Temple's bound for LiHe₂H₅¹¹⁺ as a centred pentagonal bipyramid

Nucleus 1 (charge 3) is at (0,0,0); nuclei 2–6 (charge 1) are at height z = 0, 2.5 from the z axis, at azimuths 0°, 72°, …, 288°; nucleus 7 (charge 2) is at (0,0,2); nucleus 8 (charge 2) is at (0,0,−2). They are held fixed. An electron in ℝ³, at distances r₁, …, r₈ from them, has H = −½Δ − 3/r₁ − 1/r₂ − … − 1/r₆ − 2/r₇ − 2/r₈ in atomic units. We enclose its ground energy E from a trial function's mean ⟨H⟩ and variance σ².

Bounds are rounded outwards (lower ones down, upper ones up), and gaps come from the printed numbers. Each basis's ⟨H⟩ and Eckart's numerator are rounded up, and ρ and Eckart's denominator down.

The point group D₅h makes the sites within {2–6} and {7,8} equivalent. The distances, which the sums use unrounded, are
site | to 1 | to 2 | to 3 | to 4 | to 5 | to 6 | to 7 | to 8 | others' charge/distance, summed | ⟨H⟩ in its 1s orbital
1 | 0 | 2.5 | 2.5 | 2.5 | 2.5 | 2.5 | 2 | 2 | 4.00 | −8.50
2 | 2.5 | 0 | 2.94 | 4.76 | 4.76 | 2.94 | 3.20 | 3.20 | 3.55 | −4.01
7 | 2 | 3.20 | 3.20 | 3.20 | 3.20 | 3.20 | 0 | 4 | 3.56 | −5.56

The ground state has no node, so the group leaves it unchanged, and all trial functions below are invariant too. If ρ is at most the next level of that symmetry, then ⟨(H−E)(H−ρ)⟩ ≥ 0, so E ≥ ⟨H⟩ − σ²/(ρ − ⟨H⟩) once ⟨H⟩ < ρ. Birman–Schwinger with N Sturmian shells on each of the 8 sites and a bounded tail certifies these floors under the first three such levels:
N | lowest | second | third | time
2 | −18.1 | −14.3 | −10.9 | 20 ms
4 | −11.6 | −8.06 | −6.06 | 20 ms
6 | −9.51 | −6.34 | −5.19 | 20 ms
8 | −8.93 | −5.89 | −4.84 | 40 ms
12 | −8.64 | −5.70 | −4.68 | 0.2 s
20 | −8.535 | −5.645 | −4.635 | 3.6 s
So take ρ = −5.65.

As a first trial function u, add up
2e^(−0.8r₁²) + 10e^(−4r₁²) + 8e^(−25r₁²).
With T = −½Δ and V = T − H, normalized u has ⟨T⟩ = 4.67, ⟨V⟩ = 13.12, ‖Tu‖² = 77.6, 2⟨Tu,Vu⟩ = 232.1 and ⟨V²⟩ = 246.3. So ⟨H⟩ is in [−8.45, −8.44] and σ² = ‖Hu‖² − ⟨H⟩² ≈ 77.6 − 232.1 + 246.3 − 71.3, from unrounded integrals, is at most 20.6, which gives E ≥ −8.45 − 20.6/2.79 ≥ −15.9.

Now give each site Gaussians with exponents 0.2×2.5ʲ, j = 0–31 for s, 1–10 for p, 1–6 for d and 2–4 for f, and keep their combinations of that symmetry; the interval integrals take 11 s. Temple uses the Ritz vector, and Lehmann's bound is Temple's maximized over the basis, which grows in j or in angular momentum, whichever gives the smaller σ². The split is the percentage of σ² within 0.04 of a site, from 0.04 to 0.4, and beyond 0.4 (uncertified).
basis | size | ⟨H⟩ | σ² ≤ | split | Temple | Lehmann | its gap/(−E)
s, j≤3 | 12 | −8.068 | 20.1 | 38/54/8 | −16.39 | −11.76 | 43%
s, j≤6 | 21 | −8.487 | 15.2 | 87/13/<1 | −13.85 | −10.78 | 27%
s, j≤10 | 33 | −8.500 | 3.06 | 99/1/<1 | −9.58 | −9.25 | 8.8%
s, j≤15 | 48 | −8.500 | 0.329 | 98/<1/2 | −8.62 | −8.61 | 1.3%
s, j≤20 | 63 | −8.5007 | 0.0400 | 82/1/17 | −8.515 | −8.515 | 0.17%
s, j≤25 | 78 | −8.50078 | 0.0106 | 32/5/63 | −8.5045 | −8.5038 | 0.036%
s, j≤31 | 96 | −8.50078 | 0.00754 | 4/7/89 | −8.5035 | −8.5026 | 0.021%
sp, j≤31 | 116 | −8.50132 | 0.00491 | 6/7/87 | −8.5031 | −8.5026 | 0.015%
spd, j≤31 | 140 | −8.501763 | 0.000626 | 35/7/58 | −8.50199 | −8.50198 | 0.0026%
spdf, j≤31 | 149 | −8.501770 | 0.000544 | 41/9/50 | −8.50197 | −8.50195 | 0.0021%
In the last row Temple's bound is 0.000544/2.85 ≈ 0.00019 under ⟨H⟩, and beats the Sturmian floor −8.535.

Raising the top exponent from 1907 to 186265 divides σ² by 9.3 and lifts Temple's bound by 0.96, while the unrounded ⟨H⟩ moves by 6×10⁻⁵. A missing cusp costs variance in proportion to (charge × ψ)² at the site. The best ψ has |ψ| = 2.9 at {1}, |ψ| = 0.0023 at {2–6} and |ψ| = 0.033 at {7,8}, which, counting every site, predicts shares of 100%, <1% and <1%; within 0.04 of the sites, the row s, j≤10 has 100%, <1% and <1%. In the row s, j≤3, Lehmann's vector cuts Temple's error, measured from −8.501770, 2.4-fold although only 51% of it is the wanted state; 27% is the last row's second Ritz state, at −5.63.

Leaving out some of the 149 functions moves the two unrounded bounds as follows:
left out | ⟨H⟩ rises by | Lehmann falls by
j>10 | 6.1×10⁻⁵ | 0.64
exponents up to 0.5 | 0.0010 | 0.00069
p | 0.00014 | 0.00014
d | 0.00041 | 0.00053
f | 6.9×10⁻⁶ | 2.4×10⁻⁵
those on {1} | 1.8 | 0.58
those on {2–6} | 1.4×10⁻⁵ | 3.8×10⁻⁵
those on {7,8} | 0.00052 | 0.00033

The second level's floor from N = 2, −14.3, is under E itself and can't serve as ρ. With ρ = −8.06 from N = 4, Temple's last gap would be 0.0012 in place of 0.00019. Lehmann's method with two levels under ρ = −4.64 gives E ≥ −8.50191. Its floor for the second level of this symmetry, with the second Ritz value, puts that level in [−5.62916, −5.62895], which is [2.87261, 2.87296] above E. By Eckart's inequality, at most (⟨H⟩ − E)/(ρ − E) ≤ 0.00014/2.85 ≤ 5.0×10⁻⁵ of the last Ritz vector's squared norm lies outside the true state. Altogether −8.50191 ≤ E ≤ −8.50177.